A gap by homotopy, when a simple bound is too crude: one B–C σ bond and one C–H σ bond of the molecule CB=NO with its C–B bond stretched to 2.75 Å

The molecule CH₄BNO (SMILES CB=NO), with its C–B bond stretched from 1.55 to 2.75 Å. Bond lengths in Å: C–H6 1.09. We keep 4 electrons in 4 localized RHF/6-31G orbitals, and freeze the other 26. Filled in the mean field: 1 = σ(C–H6), 2 = σ(C–B). Empty: 3 = σ*(C–B), 4 = σ*(C–H6).
H = Σ h_pq E_pq + ½ Σ (pq|rs) (E_pq E_rs − δ_qr E_ps), where E_pq = a†_p↑ a_q↑ + a†_p↓ a_q↓. It is defined by these rounded integrals, in millihartree, with h_pq = h_qp and (pq|rs) = (qp|rs) = (rs|pq). Any others are small, and are set to zero.
h11 = −2004, h22 = −1391, h33 = −1346, h44 = −1114, h12 = −41, h13 = −31, h14 = −101, h23 = −226, h24 = −36, h34 = −53
(11|11) = 690, (11|22) = 308, (11|33) = 383, (11|44) = 635, (22|22) = 416, (22|33) = 419, (22|44) = 301, (33|33) = 471, (33|44) = 375, (44|44) = 634
(12|12) = 15, (13|13) = 25, (14|14) = 158, (23|23) = 147, (24|24) = 11, (34|34) = 20
(11|12) = −5, (11|13) = −2, (11|14) = 2, (11|23) = 128, (11|24) = 26, (11|34) = 3, (22|12) = 17, (22|13) = 19, (22|14) = 53, (22|23) = −12, (22|24) = −1, (22|34) = 6, (33|12) = 15, (33|13) = 16, (33|14) = 86, (33|23) = 45, (44|12) = −8, (44|13) = −4, (44|14) = −21, (44|23) = 125, (44|24) = 23, (44|34) = −2
(12|13) = 18, (12|14) = 15, (12|23) = 4, (12|24) = 7, (12|34) = 13, (13|14) = 9, (13|23) = 3, (13|24) = 11, (13|34) = 19, (14|23) = 43, (14|24) = −10, (14|34) = −5, (23|24) = 6, (23|34) = −5, (24|34) = 13

The aim is a proved window on the lowest singlet level, starting from an operator below H whose levels can be written down. The exact low levels and their states were computed first, by diagonalization. No proof relies on them, but they were used to pose the problem, and help to choose where to start, which bounds to try or keep and when to stop. A ket such as |2ud0⟩ is the normalized, spin-adapted configuration with those occupations n1, n2, …, where u and d are single electrons that raise and lower the running spin by ½ (Condon–Shortley phases, creators in orbital order). Numbers are shown rounded, so 0.00 need not be exactly zero, and bounds are rounded outwards. Any number whose inputs aren't all shown comes from unrounded values, and a list of the lowest or largest may stop within a tie.

Setting up
E₁ ≤ E₂ ≤ … are the levels of H on the 20 singlet configurations of 4 electrons.
Measure energies from ⟨2200|H|2200⟩ = 2h11 + 2h22 + (11|11) + (22|22) + 4(11|22) − 2(12|12) = −2·2004 − 2·1391 + 690 + 416 + 4·308 − 2·15 = −4482. The mean field of |2200⟩, F_pq = h_pq + Σ_r n_r [(pq|rr) − ½(pr|rq)], has F11 = −713, F22 = −374, F33 = 86, F44 = 589, F12 = −29 and F34 = −50, with the rest at most 1 in size.
The lowest diagonal energies:
  |2200⟩ at 0
  ⟨2ud0|H|2ud0⟩ = F33 − F22 − (22|33) + 2(23|23) = 86 + 374 − 419 + 2·147 = 335 (σ(C–B) → σ*(C–B))
  ⟨2020|H|2020⟩ = 2F33 − 2F22 + (22|22) + (33|33) − 4(22|33) + 2(23|23) = 2·86 + 2·374 + 416 + 471 − 4·419 + 2·147 = 425 (σ(C–B)² → σ*(C–B)²)
  ⟨u2d0|H|u2d0⟩ = F33 − F11 − (11|33) + 2(13|13) = 86 + 713 − 383 + 2·25 = 466 (σ(C–H6) → σ*(C–B))

A trial state for E₁
Let ψ be the normalized lowest state in a trial space of selected configurations, with the mean μ (an upper bound), the residual r = (H − μ)ψ and the variance σ² = |r|². Select |2200⟩. Then μ = 0.0 and σ² = 53800. Adding a configuration f, with residual r and Δ = H_ff − μ, should lower μ by the second-order gain √(Δ²/4 + r²) − Δ/2 ≈ r²/Δ. Each addition cancels its share of σ², but brings new residuals.
Candidates to add:
  |2020⟩: r = 147, Δ = 425, gain 46, share 40%
  |uudd⟩: r = 55, Δ = 1183.5, gain 2.6, share 6%
  |udud⟩: r = −54, Δ = 912.5, gain 3.2, share 5%
  |0202⟩ (σ(C–H6)² → σ*(C–H6)²): r = 158, Δ = 1704, gain 15, share 46%
Add |2020⟩ and |0202⟩, the best two of these for μ. Then μ = −58.8 and σ² = 9100. If the first level is E and the second is at least β > μ, then ⟨(H − E)(H − β)⟩ ≥ 0 gives Temple's bound E ≥ μ − σ²/(β − μ), whose last term is the loss.

Dropping every square
For any occupations ν, put ρ_pp = n_p − ν_p and, for p < q, ρ_pq = E_pq + E_qp. With a and b running over these pairs, H = c + Σ u_a ρ_a + W, where W = ½ Σ (a|b) ρ_a ρ_b and u_pq = h_pq + Σ_r [ν_r (pq|rr) − ½(pr|rq)]. Any part of W with a positive definite matrix is a sum of squares and can be dropped, as in Onsager's argument.
Take ν from |2200⟩, so that u_pq = F_pq + ½ Σ_r (ν_r − 1)(pr|rq):
  u11 = −713 + ½(690 + 15 − 25 − 158) = −452
  u22 = −374 + ½(15 + 416 − 147 − 11) = −237.5
  u33 = 86 + ½(25 + 147 − 471 − 20) = −73.5
  u44 = 589 + ½(158 + 11 − 20 − 634) = 346.5
  u23 = 0 + ½(18 − 12 − 45 − 13) = −26
  u12 = −19.5, u13 = −3.5, u14 = 5.5, u24 = −2, u34 = −41.5
There W has the mean ½ Σ (pq|pq)⟨ρ_pq²⟩ = 25 + 158 + 147 + 11 = 341, so c = −341. The matrix (a|b) is positive definite, by an exact check, so W ≥ 0. That leaves the one-electron operator 1038 + Σ u_pq E_pq. Rotating the orbitals to diagonalize u turns its diagonal into −453.9, −239.8, −73.4 and 350.6. The lowest fillings in this sector:
  2200, one singlet: 1038 − 2·453.9 − 2·239.8 = −349.4
  2110, one singlet: −349.4 + 239.8 − 73.4 = −183.0
  2020, one singlet: −349.4 + 2·239.8 − 2·73.4 = −16.6
  1210, one singlet: −349.4 + 453.9 − 73.4 = 31.1
  1120, one singlet: −349.4 + 453.9 + 239.8 − 2·73.4 = 197.5
  2101, one singlet: −349.4 + 239.8 + 350.6 = 241.0
  2011, one singlet: −349.4 + 2·239.8 − 73.4 + 350.6 = 407.4
  0220, one singlet: −349.4 + 2·453.88 − 2·73.42 = 411.5
  1201, one singlet: −349.4 + 453.9 + 350.6 = 455.1
So E₁ ≥ −350, E₂ ≥ −183, E₇ ≥ 407 and E₈ ≥ 411. With β = −183, which isn't above μ, there's no bound yet.

Putting the squares back gradually
Call that one-electron operator B. As V = H − B ≥ 0, every level of H(s) = B + sV rises with s. So start from a level of B that is high enough, and raise s, so that the level below rises towards it. A lower bound on that level there holds for all larger s, which leaves one level fewer to follow (Goerisch's and Plum's homotopy).
The eigenvalues θ₁ ≤ θ₂ ≤ … of H in a trial space of selected configurations (Ritz values) bound the levels from above. Their unit vectors φ_k, with the largest coefficient positive, have residuals r_k = (H − θ_k)φ_k outside that space. Lehmann's bound is Temple's for m states at once. If level m + 1 is at least β > θ_m, then levels 1 to m are at least the eigenvalues, in order, of the matrix L_kl = θ_k δ_kl − r_k·r_l/√((β − θ_k)(β − θ_l)). For every s, select the 15 configurations with at most two electrons moved from |2200⟩. Each bound is L's top eigenvalue. At each stage, scan all the remaining s up to 1, in steps of 0.02, and take the one with the highest bound plus 15s, which favours long steps. The rows show that s, up to two others near it and the one nearest the estimate. The homotopy was run from each of B's levels 3 to 8, in each of two trial spaces. The run below was picked, among those of at most four stages that raise s at least twice, for a wide gap at a low cost.
At s = 0, θ₇ = 408 belongs to 0.96|20ud⟩ − 0.15|2u0d⟩ + …, in which ⟨V⟩ = 481. So it should reach β = 411 near s = 3/481 = 0.01. From the scan:
  s = 0: θ₇ = 407.5, L77 = 407.55 − 58.9/3.45 = 390.5, level 7 ≥ 390
  s = 0.02: θ₇ = 417.2, too far
Take s = 0, so E₇ ≥ 390.
At s = 0, θ₆ = 241 belongs to 0.98|2u0d⟩ + 0.15|20ud⟩ + …, in which ⟨V⟩ = 504. So it should reach β = 390 near s = 149/504 = 0.30. From the scan:
  s = 0.24: θ₆ = 349.7, L66 = 349.69 − 143/40.3 = 346.1, level 6 ≥ 346
  s = 0.3: θ₆ = 373.4, L66 = 373.43 − 235/16.6 = 359.3, the other entries lift the top eigenvalue to 360.2, level 6 ≥ 360
  s = 0.34: θ₆ = 388.7, L66 = 388.667 − 310.4/1.333 = 155.8, the other entries lift the top eigenvalue to 318.2, level 6 ≥ 318
Take s = 0.3, so E₆ ≥ 360.
At s = 0.3, θ₅ = 334 belongs to 0.93|ud20⟩ + 0.28|u2d0⟩ + …, in which ⟨V⟩ = 456. So it should reach β = 360 near s = 0.3 + 26/456 = 0.36. From the scan:
  s = 0.3: θ₅ = 333.9, L55 = 333.9 − 1226/26.1 = 286.9, the other entries lift the top eigenvalue to 287.5, level 5 ≥ 287
  s = 0.34: θ₅ = 352.1, L55 = 352.15 − 1511/7.85 = 159.7, the other entries lift the top eigenvalue to 181.8, level 5 ≥ 181
  s = 0.36: θ₅ = 361.3, too far
Take s = 0.3, so E₅ ≥ 287.
At s = 0.3, θ₄ = 149 belongs to 0.94|u2d0⟩ − 0.26|ud20⟩ + …, in which ⟨V⟩ = 383. So it should reach β = 287 near s = 0.3 + 138/383 = 0.66. From the scan:
  s = 0.42: θ₄ = 195.0, L44 = 195.0 − 1339/92.0 = 180.45, the other entries lift the top eigenvalue to 182.6, level 4 ≥ 182
  s = 0.48: θ₄ = 218.2, L44 = 218.2 − 2190/68.8 = 186.4, the other entries lift the top eigenvalue to 195.5, level 4 ≥ 195
  s = 0.54: θ₄ = 242.4, L44 = 242.4 − 3804/44.6 = 157.1, the other entries lift the top eigenvalue to 199.4, level 4 ≥ 199
  s = 0.66: θ₄ = 297.0, too far
Take s = 0.54, so E₄ ≥ 199. There θ₃ = 221.4 leaves no room for another step, but the same matrix gives E₃ ≥ 88. There θ₂ = 86.0 leaves no room for another step, but the same matrix gives E₂ ≥ 43.

Closing the window on E₁
With β = 43, E₁ ≥ −58.8 − 9100/102 = −149. From here, aim for a window of at most 10 on E₁.

Improving the trial state for E₁
The largest |r| are 58 on |0022⟩, 45 on |udud⟩ and 31 on |20ud⟩. Totals above each cut:
  above 30: three configurations, gain 4.6, share 70%
  above 20: six configurations, gain 6.8, share 88%
  above 10: nine configurations, gain 7.5, share 99%
  above 3: 14 configurations, gain 7.6, share 99.8%
This step's goal is to bring the window on E₁ below 9.2. Of the cuts on |r| that were tried (50, 30, 20 and 10), take the highest that meets the goal. Add all above 10, and then any whose new residuals are above it, which takes the trial space from three to 13 configurations. Then μ = −66.22 and σ² = 306. So E₁ ≥ −66.219 − 305.9/109.22 = −69.02.

Result
So E₁ lies in [−69.02, −66.21], a window of 2.81. Diagonalization gives E₁ = −66.478 and E₂ = 269 (computed).